Two strictly correlated electrons in a nanocrystal of 9 cubes

In continuous space, the density ρ is constant on unit cubes, listed with their lowest corners: A (1,0,0) 0.25, B (3,0,0) 0.1, C (0,0,1) 0.25, D (1,0,1) 0.35, E (3,0,1) 0.15, F (0,1,1) 0.2, G (1,1,1) 0.3, H (1,1,2) 0.25, J (1,1,3) 0.15. Pairs at distance d repel with w = 1/d. V is the least mean repulsion of any plan, a joint distribution of the 2 positions with density ρ.

Bounds on V are rounded outwards (lower ones down, upper ones up). Gaps come from the printed numbers.

With ∫rρ = (3.05, 1.9, 3.2) and ∫r²ρ = 15.20, the mean d² of a pair is at most 2(15.20 − 23.15/2) = 7.25, which would need a fixed centre of mass. As w is falling and convex in d², V ≥ 0.371.

A plan on cell centres becomes a continuous one, with the same distances, when all particles slide together across their cells. This one gives V ≤ 0.523:
probability | cells | d² | repulsion, rounded
0.25 | AH | 5 | 0.447
0.1 | BG | 6 | 0.408
0.1 | CE | 9 | 0.333
0.15 | CG | 2 | 0.707
0.2 | DF | 2 | 0.707
0.15 | DJ | 5 | 0.447
0.05 | EG | 5 | 0.447

For a lower bound, take any plan and round each coordinate up or down at random, independently and without bias, to a mesh of spacing h. That adds a variance of h²/6 on average, so if w″ ≤ κ the repulsion rises by at most κh²/6 for each pair and axis, or κh²/2 in all. Lowering 1/d to (3c² − d²)/(2c³) for d < c makes κ = 2/c³. Whatever the plan, each cell's weight goes equally to its corners, giving node occupations m. So for any potential u on the nodes, the rounded plan costs at least the mesh bound, Σmu + min(repulsion − Σu), minimized over all their configurations. For h = 1 and c = 2.5, with an optimal u rounded:
y = 0, z = 0, x = 1, 2, 3, 4: m = 0.03125, 0.03125, 0.0125, 0.0125; u = 0.145, 0.13, 0.066, 0
y = 1, z = 0, x = 1, 2, 3, 4: m = 0.03125, 0.03125, 0.0125, 0.0125; u = 0.16, 0.145, 0.086, 0.01
y = 0, z = 1, x = 0, 1, 2, 3, 4: m = 0.03125, 0.10625, 0.075, 0.03125, 0.03125; u = 0.15, 0.225, 0.204, 0.13, 0.034
y = 1, z = 1, x = 0, 1, 2, 3, 4: m = 0.05625, 0.16875, 0.1125, 0.03125, 0.03125; u = 0.187, 0.283, 0.269, 0.145, 0.049
y = 2, z = 1, x = 0, 1, 2: m = 0.025, 0.0625, 0.0375; u = 0.145, 0.219, 0.187
y = 0, z = 2, x = 0, 1, 2, 3, 4: m = 0.03125, 0.075, 0.04375, 0.01875, 0.01875; u = 0.17, 0.252, 0.22, 0.145, 0.049
y = 1, z = 2, x = 0, 1, 2, 3, 4: m = 0.05625, 0.16875, 0.1125, 0.01875, 0.01875; u = 0.202, 0.298, 0.283, 0.16, 0.064
y = 2, z = 2, x = 0, 1, 2: m = 0.025, 0.09375, 0.06875; u = 0.16, 0.235, 0.214
y = 1, z = 3, x = 1, 2: m = 0.05, 0.05; u = 0.202, 0.187
y = 2, z = 3, x = 1, 2: m = 0.05, 0.05; u = 0.16, 0.14
y = 1, z = 4, x = 1, 2: m = 0.01875, 0.01875; u = 0.078, 0.064
y = 2, z = 4, x = 1, 2: m = 0.01875, 0.01875; u = 0.064, 0.049
Rounded down, Σmu is 0.4032 and the minimum is −0.0317, with particles at (2, 0, 0) and (1, 2, 2).

Finer meshes, with upper bounds from sliding plans across cells of side h (the best of which stands for V in gap/V), give
h | nodes | c | mesh bound | κh²/2, rounded up | V ≥ | V ≤ | gap/V | time
1 | 42 | 2.5 | 0.371 | 0.064 | 0.307 | 0.523 | 50% | 0.02 s
1/2 | 174 | 2.2 | 0.410 | 0.024 | 0.386 | 0.448 | 14% | 0.07 s
1/3 | 452 | 2.1 | 0.4205 | 0.0120 | 0.4085 | 0.4384 | 6.9% | 0.3 s
1/4 | 930 | 2 | 0.4251 | 0.0079 | 0.4172 | 0.4351 | 4.1% | 1 s

Averages over the finest plan (uncertified):
one electron in | its partner's position | distance
A, around (1.5, 0.5, 0.5) | (1.4, 1.4, 2.5) | 2.3
B, around (3.5, 0.5, 0.5) | (1.1, 0.9, 1.8) | 2.9
C, around (0.5, 0.5, 1.5) | (2.2, 1.3, 1.6) | 2.2
D, around (1.5, 0.5, 1.5) | (1.4, 1.5, 1.9) | 2.2
E, around (3.5, 0.5, 1.5) | (0.8, 1.1, 1.5) | 2.9
F, around (0.5, 1.5, 1.5) | (2.3, 0.4, 1.5) | 2.3
G, around (1.5, 1.5, 1.5) | (1.4, 0.3, 1.6) | 2.2
H, around (1.5, 1.5, 2.5) | (1.3, 0.5, 0.7) | 2.3
J, around (1.5, 1.5, 3.5) | (1.4, 0.8, 1.2) | 2.5